Low levels of the cubic soft-core Coulomb potential in two dimensions, bounded by tangent power laws

In the continuum in two dimensions, H = −½∇² + V(r) in atomic units, with V(r) = −1/(r³ + 125)^(1/3). A level (n,ℓ) has n radial nodes and angular momentum ℓ. Bound (0,0), (0,1), (1,0), (0,2), (0,3), (2,0), (1,2), (1,3) and (3,0), with errors relative to each level's binding energy.

Bounds are rounded outwards (lower ones down, upper ones up). Errors and gaps come from the printed numbers.

Here V′ = r²/(125 + r³)^(4/3) is positive, and V″ = 2r(1 − 2r³/(125 + r³))/(125 + r³)^(4/3). If V is a convex function of h(r), each tangent c + a h lies below V and bounds every level from below, by min–max. Concavity gives upper bounds. Any contact radius t is valid. The tables round the best t, and give the tangent's a and c, the level in the potential a h, and the bound that results. Errors are measured from the middle of the node count's intervals, in the last table.

For h = −1/r, rV″ + 2V′ = 4r²(1 − r³/(125 + r³))/(125 + r³)^(4/3) is positive, so V is convex in h. Then a = t⁴/(125 + t³)^(4/3) and c = (t³/(125 + t³) − 1)/(125 + t³)^(1/3). The Coulomb levels give E ≥ c − 0.5a²/N², with N = n + ℓ + 0.5. This is best where t³V′ = t⁵/(125 + t³)^(4/3) equals N².
level | N | t | a | c | level of a h | lower | error
(0,0) | 0.5 | 2.9 | 0.08923 | −0.1577 | −0.0159 | −0.174 | 19%
(0,1) | 1.5 | 5.2 | 0.4282 | −0.07321 | −0.04075 | −0.1140 | 16%
(1,0) | 1.5 | 5.2 | 0.4282 | −0.07321 | −0.04075 | −0.1140 | 65%
(0,2) | 2.5 | 8.2 | 0.7615 | −0.02105 | −0.04639 | −0.0675 | 9.6%
(0,3) | 3.5 | 13.2 | 0.93187 | −0.00384 | −0.03544 | −0.0393 | 3.5%
(2,0) | 2.5 | 8.2 | 0.7615 | −0.02105 | −0.04639 | −0.0675 | 79%
(1,2) | 3.5 | 13.2 | 0.93187 | −0.00384 | −0.03544 | −0.0393 | 16%
(1,3) | 4.5 | 21 | 0.98228 | −0.00063 | −0.02382 | −0.0245 | 5.1%
(3,0) | 3.5 | 13.2 | 0.93187 | −0.00384 | −0.03544 | −0.0393 | 67%

For h = r³, rV″ − 2V′ = −4r⁵/(125 + r³)^(7/3) is negative, so V is concave in h. Then a = 1/(3(125 + t³)^(4/3)) and c = −(1 + t³/(3(125 + t³)))/(125 + t³)^(1/3). By scaling, E ≤ c + 0.5ε(2a)^(2/5), where ε is a node-count bound for −∇² + r³.
level | ε | t | a | c | level of a h | upper | error
(0,0) | 2.1875 | 4.3 | 0.00027665 | −0.19173 | 0.05446 | −0.1372 | 6.2%
(0,1) | 4.79 | 6.9 | 0.000095667 | −0.161586 | 0.077987 | −0.0835 | 15%
(1,0) | 7.9392 | 11.4 | 0.000017716 | −0.11163 | 0.06584 | −0.0457 | 34%
(0,2) | 7.6472 | 10.9 | 0.00002088 | −0.11601 | 0.06773 | −0.0482 | 22%
(0,3) | 10.693 | 17.4 | 3.525×10⁻⁶ | −0.07559 | 0.04649 | −0.0291 | 23%
(2,0) | 14.616 | 29 | 4.681×10⁻⁷ | −0.04584 | 0.02834 | −0.0175 | 54%
(1,2) | 14.416 | 28 | 5.382×10⁻⁷ | −0.04746 | 0.02955 | −0.0179 | 47%
(1,3) | 17.805 | 40 | 1.299×10⁻⁷ | −0.03330 | 0.02067 | −0.0126 | 46%
(3,0) | 21.87 | 56 | 3.386×10⁻⁸ | −0.02380 | 0.01483 | −0.0089 | 62%

A validated node count gives the true levels. They are shown with the gap between the best bounds above, the uncertified mean radius, and the local power 1 + rV″/V′ there:
level | E between | envelope gap | ⟨r⟩ | power
(0,0) | −0.14628 and −0.14627 | 25% | 3.96 | 1.67
(0,1) | −0.09799 and −0.09798 | 31% | 6.75 | 0.16
(1,0) | −0.06919 and −0.06918 | 99% | 10.2 | −0.58
(0,2) | −0.06162 and −0.06161 | 31% | 10.3 | −0.59
(0,3) | −0.03799 and −0.03798 | 27% | 15.5 | −0.87
(2,0) | −0.03781 and −0.03780 | 132% | 19.4 | −0.93
(1,2) | −0.03401 and −0.03400 | 63% | 20.1 | −0.94
(1,3) | −0.02332 and −0.02331 | 51% | 27.9 | −0.98
(3,0) | −0.02347 and −0.02346 | 130% | 31.7 | −0.98

Of the eight steps between these levels in order of energy, the envelopes prove (0,0) < (0,1) and (0,2) < (0,3).